Electron capture from hydrogen (n = 4) into N⁶⁺ (n = 19)

An electron in ℝ³ has H = −½Δ − 7/r_A − 1/r_B in atomic units, with A and B fixed R apart. In ξ = (r_A+r_B)/R and η = (r_B−r_A)/R, the level 19wδ of NH⁷⁺ has axial angular momentum m = 2, one node in ξ and 15 nodes in η, and 20xδ has one more in η (the names are those of the united atom). How close do their energies E come for 120 ≤ R ≤ 170?

Bounds are rounded outwards (lower ones down, upper ones up). Percentages and the tables' bounds on the gap come from the printed numbers.

A's n = 19 parabolic state with n₁ = 1, n₂ = 15 has E ≈ −0.06787 − 1/R − 57/R² − 3006/R³, and B's n = 4 state with n₂ = 0 has E ≈ −1/32 − 7/R + 42/R² + 504/R³. To order 1/R these uncertified curves meet at 6/(423/11552) = 164, and with all their terms at 140. Their combinations have 15 + 0 = 15 or 16 nodes in η.

With E = −2p²/R², 2r_Ar_B(H−E) is the sum of X = −∂(ξ²−1)∂ + 4/(ξ²−1) + p²(ξ²−1) − 8Rξ on ξ > 1 and Y = −∂(1−η²)∂ + 4/(1−η²) + p²(1−η²) − 6Rη on |η| < 1. Both levels use X's second eigenvalue α, with Y's 16th or 17th β. Those never coincide, so 19wδ and 20xδ can't cross. As α + β grows with p and vanishes at a level, the level is above a trial energy exactly when α + β > 0 there. On Laguerre and Legendre series, X and Y are diagonal plus a sum of squares. Dropping the squares beyond a cut gives exact floors under α and β, and zeroing the coefficients beyond it gives ceilings.
At R = 138.18 and p = 27.635, 19wδ has α ≤ −933.59 and β ≤ 933.44, so α + β ≤ −0.15, and 20xδ has α ≥ −933.60 and β ≥ 933.69, so α + β ≥ 0.09. In Y, 763.7(1−η²) − 829.1η crests at η = −0.54 with the value 988.7, 55.3 above 19wδ's β ≈ 933.4, so the electron has to tunnel from B to A.

At 138.18, cuts at N Laguerre and L Legendre terms give:
N | L | 19wδ | 20xδ | apart by at least | time
3 | 32 | [−0.150, −0.077] | [−0.148, −0.072] | overlap | 20 ms
4 | 35 | [−0.117, −0.079] | [−0.105, −0.075] | overlap | 20 ms
5 | 38 | [−0.0964, −0.0799] | [−0.0879, −0.0782] | overlap | 30 ms
5 | 41 | [−0.0814, −0.0799] | [−0.0805, −0.0796] | overlap | 30 ms
6 | 45 | [−0.080040, −0.080012] | [−0.079996, −0.079974] | 0.000016 | 30 ms
7 | 49 | [−0.0800164, −0.0800161] | [−0.0799785, −0.0799782] | 0.0000376 | 30 ms

From 120 to 170 the two trade places. The last column has each one's probability (uncertified) of being on B's side of the crest in Y's potential.
R | 19wδ | 20xδ | gap ≤ | on B
120 | [−0.0873, −0.0872] | [−0.0838, −0.0837] | 0.0036 | 0.99, 0.06
137.8 | [−0.080133, −0.080132] | [−0.080051, −0.080050] | 8.3×10⁻⁵ | 0.93, 0.07
138.05 | [−0.080052, −0.080051] | [−0.080007, −0.080006] | 4.6×10⁻⁵ | 0.76, 0.24
138.18 | [−0.08001613, −0.08001612] | [−0.07997823, −0.07997822] | 3.80×10⁻⁵ | 0.47, 0.53
138.3 | [−0.079990, −0.079989] | [−0.079946, −0.079945] | 4.5×10⁻⁵ | 0.22, 0.78
138.5 | [−0.079955, −0.079954] | [−0.079882, −0.079881] | 7.4×10⁻⁵ | 0.06, 0.94
170 | [−0.0767, −0.0766] | [−0.0711, −0.0710] | 0.0057 | <0.01, >0.99

A table says nothing between its rows, but the product RE falls as R grows, by the virial theorem. So on a stretch [x, y] the gap is at least (y × 20xδ's floor at y − x × 19wδ's ceiling at x)/y. For instance,
on [159, 170], (159×0.0775 − 170×0.0711)/170 ≥ 0.00138;
on [151.4, 159], (151.4×0.0783 − 159×0.0738)/159 ≥ 0.000757;
on [146.7, 151.4], (146.7×0.0788 − 151.4×0.0759)/151.4 ≥ 0.000453;
on [138.185, 138.228], (138.185×0.080014 − 138.228×0.079966)/138.228 ≥ 2.31×10⁻⁵;
on [138.143, 138.185], (138.143×0.080025 − 138.185×0.079977)/138.185 ≥ 2.36×10⁻⁵;
on [138.097, 138.143], (138.097×0.080038 − 138.143×0.079988)/138.143 ≥ 2.33×10⁻⁵;
on [125.6, 130.4], (125.6×0.0847 − 130.4×0.0814)/130.4 ≥ 0.000182;
on [120, 125.6], (120×0.0872 − 125.6×0.0824)/125.6 ≥ 0.000912.
30 stretches prove a gap of at least 2.00×10⁻⁵, 54 stretches (2.5 s) prove 3.50×10⁻⁵, and 97 stretches (4.6 s) prove 3.73×10⁻⁵. So the least gap is in [3.73×10⁻⁵, 3.80×10⁻⁵], which fixes it to 1.9%; its top end is 0.12% of hydrogen's n = 4 binding energy.

The slopes of the two series differ by 6/R² − 198/R³ − 10530/R⁴ = 0.000211 at R = 138. With that, Landau–Zener theory (no bound) gives even odds of capture in one passage at the radial speed π(3.80×10⁻⁵)²/(2 ln 2 × 0.000211) = 1.6×10⁻⁵.